A Bose mixture of 3 + 3 particles with masses 1 and 3

In the 3D continuum (ħ = 1), 3 bosons A of mass 1 and 3 bosons B of mass 3 attract through −g/r, with g = 1 for AA, 1 for BB and 4 for AB. Bound the lowest energy E at zero total momentum.

Final and intermediate bounds are rounded outwards (lower ones down, upper ones up). Gaps come from the printed bounds.

1. Sharing the kinetic energy. Give like pairs k = (pᵢ − pⱼ)/2, and unlike ones, with i in A, k = xpᵢ − ypⱼ, where x + y = 1. Each k is conjugate to its pair's separation, so if the kinetic energy is Σ ak², H is a sum of hydrogen atoms, each at least −g²/(4a). Let S and S′ be each species' sum of p², and ±Q its total momentum. Then Σ k² is (3S − Q²)/4 over AA, (3S′ − Q²)/4 over BB, and 3x²S + 3y²S′ + 2xyQ² over AB. Matching the kinetic energy fixes the three a. The best x below comes from a scan.
x = 3/4: (1/6)(3S − Q²)/4 + (1/6)(3S′ − Q²)/4 + (2/9)(27S/16 + 3S′/16 + 3Q²/8) = S/2 + S′/6,
so E ≥ −(3·1²/(1/6) + 3·1²/(1/6) + 9·4²/(2/9))/4 = −171.
x = 2/3: (22/81)(3S − Q²)/4 + (10/81)(3S′ − Q²)/4 + (2/9)(4S/3 + S′/3 + 4Q²/9) = S/2 + S′/6,
so E ≥ −(3·1²/(22/81) + 3·1²/(10/81) + 9·4²/(2/9))/4 = −9396/55 ≥ −170.9.

2. Local energy. For ψ > 0, E is at least the least Hψ/ψ (Barta). Take a product of e^(−cr) over pairs, with c = μg and μ the reduced mass. Every 1/r cancels, each pair leaves −c²/(2μ), and each angle leaves −w cos θ, with w the product of the corner's two c over its mass. Maximize each triangle's three angles together. With unit vectors eᵢ along the opposite sides, taken round the triangle, Σ wᵢ cos θᵢ = w₁w₂w₃(Σ 1/wᵢ² − |Σ eᵢ/wᵢ|²)/2. Drop the square, unless one 1/w outweighs the other two: then the maximum is on a line, the two larger w less the smallest. Here c = 1/2 for AA, 3/2 for BB and 3 for AB, and the pairs leave −3·(1/4) − 3·(3/4) − 9·6 = −57.
One triangle AAA: w = 1/4, 1/4, 1/4 give at most 3·(1/4)/2 = 0.375
Nine triangles AAB: w = 3/2, 3/2, 3 give at most (3·(3/2)/(3/2) + 3·(3/2)/(3/2) + (3/2)·(3/2)/3)/2 = 3.375
Nine triangles ABB: w = 9, 3/2, 3/2 give at most (9·(3/2)/(3/2) + 9·(3/2)/(3/2) + (3/2)·(3/2)/9)/2 = 9.125
One triangle BBB: w = 3/4, 3/4, 3/4 give at most 3·(3/4)/2 = 1.125
So E ≥ −57 − 0.375 − 9·3.375 − 9·9.125 − 1.125 = −171.

3. Product states. Any state bounds E from above, by −V²/(4T) after the best dilation, where V is its attraction and T its kinetic energy less the centre of mass's. N particles of mass m add N(1/m − 1/12)⟨p²⟩/2 to T. Clouds from e^(−ar) and e^(−br) have ⟨1/r₁₂⟩ = ab(a² + 3ab + b²)/(a + b)³, which is 5a/8 at a = b. For e^(−ar²/2) and e^(−br²/2) it's 2√(ab/(π(a + b))). T is 11/8 of an A's ⟨p²⟩ plus 3/8 of a B's.
With A in e^(−2r) and B in e^(−3r), T = (11/8)·4 + (3/8)·9 = 71/8 and V = 3·5·2/8 + 3·5·3/8 + 36·2·3·(2² + 3·2·3 + 3²)/5³ = 62.943. So E ≤ −62.943²/(4·(71/8)) ≤ −111.6.
With A in e^(−r²/2) and B in e^(−r²), T = 1.5·(11/8 + (3/8)·2) = 51/16 and V = (2/√π)(3·√(1/2) + 3·√1 + 36·√(2/3)) ≥ 38.946. So E ≤ −38.946²/(4·(51/16)) ≤ −118.9.

Result: −170.9 ≤ E ≤ −118.9. Relative to the trial state's total binding, 118.9, the gaps are 43.8% (shared kinetic energy at x = 3/4), 43.7% (shared kinetic energy at x = 2/3) and 43.8% (local energy). Alone, each species' energy is at least −N²(N − 1)mg²/16 (Hall–Post), or −9/8 − 27/8 in all, so mixing gains at least 114.4.

Second case. 3 bosons A of mass 1 and 3 bosons B of mass 3 attract through −g/r, with g = 4 for AA, 1 for BB and 2 for AB.

1. Sharing the kinetic energy.
x = 3/4: (1/6)(3S − Q²)/4 + (1/6)(3S′ − Q²)/4 + (2/9)(27S/16 + 3S′/16 + 3Q²/8) = S/2 + S′/6,
so E ≥ −(3·4²/(1/6) + 3·1²/(1/6) + 9·2²/(2/9))/4 = −117.
x = 0.6: (26/75)(3S − Q²)/4 + 0.08(3S′ − Q²)/4 + (2/9)(1.08S + 0.48S′ + 0.48Q²) = S/2 + S′/6,
so E ≥ −(3·4²/(26/75) + 3·1²/0.08 + 9·2²/(2/9))/4 = −8787/104 ≥ −84.5.

2. Local energy. Here c = 2 for AA, 3/2 for BB and 3/2 for AB, and the pairs leave −3·4 − 3·(3/4) − 9·(3/2) = −111/4.
One triangle AAA: w = 4, 4, 4 give at most 3·4/2 = 6
Nine triangles AAB: w = 3, 3, 3/4 give at most 3 + 3 − 3/4 = 5.25
Nine triangles ABB: w = 9/4, 3/4, 3/4 give at most ((9/4)·(3/4)/(3/4) + (9/4)·(3/4)/(3/4) + (3/4)·(3/4)/(9/4))/2 = 2.375
One triangle BBB: w = 3/4, 3/4, 3/4 give at most 3·(3/4)/2 = 1.125
So E ≥ −111/4 − 6 − 9·5.25 − 9·2.375 − 1.125 = −103.5.

3. Product states. T is 11/8 of an A's ⟨p²⟩ plus 3/8 of a B's.
With A in e^(−3r) and B in e^(−4r), T = (11/8)·9 + (3/8)·16 = 147/8 and V = 12·5·3/8 + 3·5·4/8 + 18·3·4·(3² + 3·3·4 + 4²)/7³ ≥ 68.413. So E ≤ −68.413²/(4·(147/8)) ≤ −63.6.
With A in e^(−3r²/2) and B in e^(−5r²/2), T = 1.5·((11/8)·3 + (3/8)·5) = 9 and V = (2/√π)(12·√(3/2) + 3·√(5/2) + 18·√(15/8)) ≥ 49.747. So E ≤ −49.747²/(4·9) ≤ −68.7.

Result: −84.5 ≤ E ≤ −68.7. Relative to the trial state's total binding, 68.7, the gaps are 70.3% (shared kinetic energy at x = 3/4), 23.0% (shared kinetic energy at x = 0.6) and 50.7% (local energy). Alone, each species' energy is at least −N²(N − 1)mg²/16 (Hall–Post), or −18 − 27/8 in all, so mixing gains at least 47.3.

Third case. 3 bosons A of mass 1 and 3 bosons B of mass 3 attract through −g/r, with g = 2 for AA, 3 for BB and 4 for AB.

1. Sharing the kinetic energy.
x = 3/4: (1/6)(3S − Q²)/4 + (1/6)(3S′ − Q²)/4 + (2/9)(27S/16 + 3S′/16 + 3Q²/8) = S/2 + S′/6,
so E ≥ −(3·2²/(1/6) + 3·3²/(1/6) + 9·4²/(2/9))/4 = −220.5.

2. Local energy. Here c = 1 for AA, 9/2 for BB and 3 for AB, and the pairs leave −3 − 3·(27/4) − 9·6 = −309/4.
One triangle AAA: w = 1, 1, 1 give at most 3·1/2 = 1.5
Nine triangles AAB: w = 3, 3, 3 give at most 3·3/2 = 4.5
Nine triangles ABB: w = 9, 9/2, 9/2 give at most (9·(9/2)/(9/2) + 9·(9/2)/(9/2) + (9/2)·(9/2)/9)/2 ≤ 10.13
One triangle BBB: w = 27/4, 27/4, 27/4 give at most 3·(27/4)/2 ≤ 10.13
So E ≥ −309/4 − 1.5 − 9·4.5 − 9·10.13 − 10.13 ≥ −220.6.

3. Product states. T is 11/8 of an A's ⟨p²⟩ plus 3/8 of a B's.
With A in e^(−4r) and B in e^(−7r), T = (11/8)·16 + (3/8)·49 = 323/8 and V = 6·5·4/8 + 9·5·7/8 + 36·4·7·(4² + 3·4·7 + 7²)/11³ ≥ 167.21. So E ≤ −167.21²/(4·(323/8)) ≤ −173.1.
With A in e^(−3r²/2) and B in e^(−4r²), T = 1.5·((11/8)·3 + (3/8)·8) = 171/16 and V = (2/√π)(6·√(3/2) + 9·√4 + 36·√(24/11)) ≥ 88.604. So E ≤ −88.604²/(4·(171/16)) ≤ −183.6.

Result: −220.5 ≤ E ≤ −183.6. Relative to the trial state's total binding, 183.6, the gaps are 20.1% (shared kinetic energy at x = 3/4) and 20.2% (local energy). Alone, each species' energy is at least −N²(N − 1)mg²/16 (Hall–Post), or −9/2 − 243/8 in all, so mixing gains at least 148.7.